Building Bazley's bound for ¹A₁′, ³A₂″ and ³E′ in He₅H⁹⁺ (centred trigonal bipyramid, R = 1.25 bohr)

Two electrons move in the continuum around fixed nuclei: He(1) and He(2) are the poles of a trigonal bipyramid and He(3), He(4) and He(5) its equator, all at a distance R from H at its centre, where R = 1.25. In atomic units Ĥ = h₁ + h₂ + 1/r₁₂, with h = −∇²/2 − 1/r_H − 2/r_He(1) − 2/r_He(2) − 2/r_He(3) − 2/r_He(4) − 2/r_He(5). Energies omit the nuclear repulsion, 5·2/1.25 + 6·4/1.7678 + 3·4/2.1651 + 4/2.5 ≈ 28.719. The point group is D3h, with H at (0, 0, 0), He(1) at (0, 0, 1.25) and He(3) at (1.25, 0, 0) and the others placed by symmetry. In each of the sectors ¹A₁′ (totally symmetric), ³A₂″ (transforming like z) and ³E′ (transforming like x), the levels are E₀ ≤ E₁ ≤ …, with each multiplet counted once. Which configurations carry the lower bound on E₀?

Bounds are rounded outwards (lower ones down, upper ones up). Gaps and percentages come from the printed numbers.

The states of h below −3.06 are counted by the eigenvalues above 1 of its Birman–Schwinger kernel. Expanding that in 1710 Sturmians, with a bound on the rest, shows that eigenvalue number 23 is at most 0.979, so there are only 22: 6×a₁′ + 3×a₂″ + 4×e′ + 2×e″ + a₂′. Gaussian orbitals |i⟩ approximate those, and e′ + e″ + a₂″ more, marked °, allow for correlation. Bounds on their residuals prove h ≥ Σ eᵢ|i⟩⟨i| − 3.06(1 − P), where P projects on all 27. These are the main ones used below, with their radius about the centre of charge, their mean inverse distance from each kind of centre (which shows where they sit) and their e:

orbital | √⟨r²⟩ | ⟨1/r_H⟩ | ⟨1/r_He(1)⟩ | ⟨1/r_He(3)⟩ | e
1a₁′ | 0.998 | 1.44 | 0.85 | 0.82 | −8.265
1a₂″ | 1.29 | 0.90 | 1.27 | 0.61 | −7.032
1e′ | 1.31 | 0.89 | 0.61 | 1.04 | −6.856
2a₁′ | 1.42 | 0.78 | 1.15 | 0.77 | −6.217
3a₁′ | 1.4 | 1.37 | 0.71 | 0.80 | −5.434
2e′ | 1.5 | 0.78 | 0.59 | 0.73 | −4.858
1e″ | 1.6 | 0.70 | 0.67 | 0.60 | −4.620
2a₂″ | 1.7 | 0.75 | 0.86 | 0.60 | −4.032
3a₂″ | 2.2 | 0.59 | 0.60 | 0.48 | −3.841
3e′ | 2.2 | 0.63 | 0.47 | 0.55 | −3.762
5e′° | 1.9 | 0.76 | 0.53 | 0.84 | −2.844
3e″° | 2.0 | 0.70 | 0.62 | 0.56 | −2.770

Without repulsion a configuration has its bare energy, the sum of its e. A state with an electron outside P is only known to lie above −8.265 − 3.06 = −11.325, a ceiling on every bound from these orbitals. Bazley's projection restores part of the repulsion: by Cauchy–Schwarz, 1/r₁₂ is at least the operator that is (Q r₁₂ Q)⁻¹ on a set Q of configurations and 0 elsewhere, so that replacement lowers every level. A bound is set either by an eigenvalue of the matrix inside Q or by something left outside. Q starts from the lowest configuration. Each later step adds the lowest one outside if that holds the bound down, and otherwise the one that gains most at that step. The first few give a certificate: with their bare energies D on a diagonal and a rounded matrix M ≥ Q r₁₂ Q, completing squares in D + M⁻¹ − x leaves as many negative ones as there are eigenvalues below x. That is done with the exact M⁻¹ and shown rounded, without terms under 0.0005, and rounding M and x can leave it a little below the table's row for the same configurations. The conclusions use each table's last row, and not these short certificates.

¹A₁′ has 6·7/2 (a₁′⊗a₁′) + 4·5/2 (a₂″⊗a₂″) + 5·6/2 (e′⊗e′) + 3·4/2 (e″⊗e″) + 1·2/2 (a₂′⊗a₂′) = 53 configurations. From above, 128 correlated Gaussians give −15.6174, which leaves 0.9126 to recover from bare (1a₁′)².

added to Q | its bare energy | bound set by | E₀ ≥ | recovered
(1a₁′)² | −8.265 − 8.265 = −16.530 | Q's matrix | −15.760 | 84.4%
1a₁′ 3a₁′ | −8.265 − 5.434 = −13.699 | Q's matrix | −15.718 | 89.0%
(1e′)² | −6.856 − 6.856 = −13.712 | Q's matrix | −15.702 | 90.7%
(1a₂″)² | −7.032 − 7.032 = −14.064 | Q's matrix | −15.688 | 92.3%
(3a₁′)² | −5.434 − 5.434 = −10.868 | Q's matrix | −15.681 | 93.0%
(2a₁′)² | −6.217 − 6.217 = −12.434 | Q's matrix | −15.678 | 93.4%
1e′ 3e′ | −6.856 − 3.762 = −10.618 | Q's matrix | −15.675 | 93.7%
all 53 |  | Q's matrix | −15.655 | 95.9%

For the first three, with x = −15.702:

rows of M | rows of M⁻¹, to four decimals | diagonal of D + M⁻¹ − x
1.299  −0.371  0.267 | 0.8468  0.1819  −0.1217 | 0.0188
−0.371  1.530  −0.295 | 0.1819  0.7200  0.1156 | 2.7230
0.267  −0.295  1.417 | −0.1217  0.1156  0.7527 | 2.7427

The quadratic form is about 2.743(v₃ − 0.044v₁ + 0.042v₂)² + 2.718(v₂ + 0.069v₁)² + 0.0005v₁². Outside Q nothing is below 1a₁′ 2a₁′ at −14.482, so E₀ ≥ −15.702.

³A₂″ has 6·4 (a₁′⊗a₂″) + 5·3 (e′⊗e″) = 39 configurations. From above, 128 correlated Gaussians give −14.6705, which leaves 0.6265 to recover from bare 1a₁′ 1a₂″.

added to Q | its bare energy | bound set by | E₀ ≥ | recovered
1a₁′ 1a₂″ | −8.265 − 7.032 = −15.297 | Q's matrix | −14.730 | 90.5%
1a₂″ 3a₁′ | −7.032 − 5.434 = −12.466 | Q's matrix | −14.712 | 93.4%
1a₂″ 2a₁′ | −7.032 − 6.217 = −13.249 | Q's matrix | −14.704 | 94.7%
1a₁′ 3a₂″ | −8.265 − 3.841 = −12.106 | Q's matrix | −14.699 | 95.5%
1e′ 1e″ | −6.856 − 4.620 = −11.476 | Q's matrix | −14.695 | 96.1%
2a₁′ 2a₂″ | −6.217 − 4.032 = −10.249 | Q's matrix | −14.693 | 96.4%
1e′ 3e″° | −6.856 − 2.770 = −9.626 | Q's matrix | −14.692 | 96.6%
all 39 |  | Q's matrix | −14.684 | 97.8%

For the first three, with x = −14.705:

rows of M | rows of M⁻¹, to four decimals | diagonal of D + M⁻¹ − x
1.763  −0.352  −0.284 | 0.6004  0.1077  0.0725 | 0.0084
−0.352  1.876  0.127 | 0.1077  0.5545  −0.0184 | 2.7935
−0.284  0.127  2.162 | 0.0725  −0.0184  0.4731 | 1.9291

The quadratic form is about 2.794(v₂ + 0.039v₁ − 0.007v₃)² + 1.929(v₃ + 0.038v₁)² + 0.0015v₁². Outside Q nothing is below 1a₁′ 2a₂″ at −12.297, so E₀ ≥ −14.705, against the table's −14.704.

³E′ has 6·5 (a₁′⊗e′) + 4·3 (a₂″⊗e″) + 5·4/2 (e′⊗e′) + 5·1 (e′⊗a₂′) + 3·2/2 (e″⊗e″) = 60 configurations. From above, 128 correlated Gaussians give −14.4836, which leaves 0.6374 to recover from bare 1a₁′ 1e′.

added to Q | its bare energy | bound set by | E₀ ≥ | recovered
1a₁′ 1e′ | −8.265 − 6.856 = −15.121 | Q's matrix | −14.542 | 90.8%
1e′ 3a₁′ | −6.856 − 5.434 = −12.290 | Q's matrix | −14.523 | 93.8%
1e′ 2e′ | −6.856 − 4.858 = −11.714 | Q's matrix | −14.517 | 94.8%
1a₁′ 3e′ | −8.265 − 3.762 = −12.027 | Q's matrix | −14.511 | 95.7%
1a₂″ 1e″ | −7.032 − 4.620 = −11.652 | Q's matrix | −14.509 | 96.0%
3a₁′ 3e′ | −5.434 − 3.762 = −9.196 | Q's matrix | −14.507 | 96.3%
1e′ 5e′° | −6.856 − 2.844 = −9.700 | Q's matrix | −14.506 | 96.5%
all 60 |  | Q's matrix | −14.498 | 97.7%

For the first three, with x = −14.518:

rows of M | rows of M⁻¹, to four decimals | diagonal of D + M⁻¹ − x
1.726  −0.356  −0.212 | 0.6101  0.1107  0.0640 | 0.0071
−0.356  1.914  0.083 | 0.1107  0.5436  −0.0115 | 2.7716
−0.212  0.083  1.878 | 0.0640  −0.0115  0.5402 | 3.3442

The quadratic form is about 3.344(v₃ + 0.019v₁ − 0.003v₂)² + 2.772(v₂ + 0.040v₁)² + 0.0014v₁². Outside Q nothing is below 1a₁′ 2e′ at −13.123, so E₀ ≥ −14.518, against the table's −14.517.

Taking out of the full Q every configuration with an orbital of one symmetry lowers the bounds by:

orbitals | ¹A₁′ | ³A₂″ | ³E′
a₁′ | 0.875 (to bare (1a₁′)²) | 0.613 (to bare 1a₁′ 1a₂″) | 0.623 (to bare 1a₁′ 1e′)
e′ | 0.033 | 0.007 | 0.623 (to bare 1a₁′ 1e′)
a₂″ | 0.022 | 0.613 (to bare 1a₁′ 1a₂″) | 0.005
e″ | 0.003 | 0.007 | 0.005
a₂′ | under 0.001 | unused | 0.001

The full bounds took 14 s. In the vector that attains each (uncertified), the slack comes from the projected repulsion and from replacing h by e. Those two parts reach from the unrounded bound up to that vector's own true energy, and so need not add up to the gap to the Gaussians' upper bound. That gap is also given relative to the ionization energy (the ion's ground energy, from a separate trial function, less this level's upper bound: −8.264 + 15.617 = 7.353 for ¹A₁′, −8.264 + 14.670 = 6.406 for ³A₂″, −8.264 + 14.483 = 6.219 for ³E′).

sector | leading weights | true − projected repulsion | ⟨h₁ + h₂⟩ − bare | gap
¹A₁′ | (1a₁′)² 0.985, 1a₁′ 3a₁′ 0.0064, (1a₂″)² 0.0038 | 0.8774 − 0.8331 = 0.0443 | 0.0017 | 0.0376 (0.51%)
³A₂″ | 1a₁′ 1a₂″ 0.995, 1a₂″ 2a₁′ 0.0020, 1a₂″ 3a₁′ 0.0018 | 0.6122 − 0.6008 = 0.0114 | 0.0031 | 0.0135 (0.21%)
³E′ | 1a₁′ 1e′ 0.996, 1e′ 3a₁′ 0.0019, 1e′ 2e′ 0.00045 | 0.6273 − 0.6126 = 0.0147 | 0.0015 | 0.0144 (0.23%)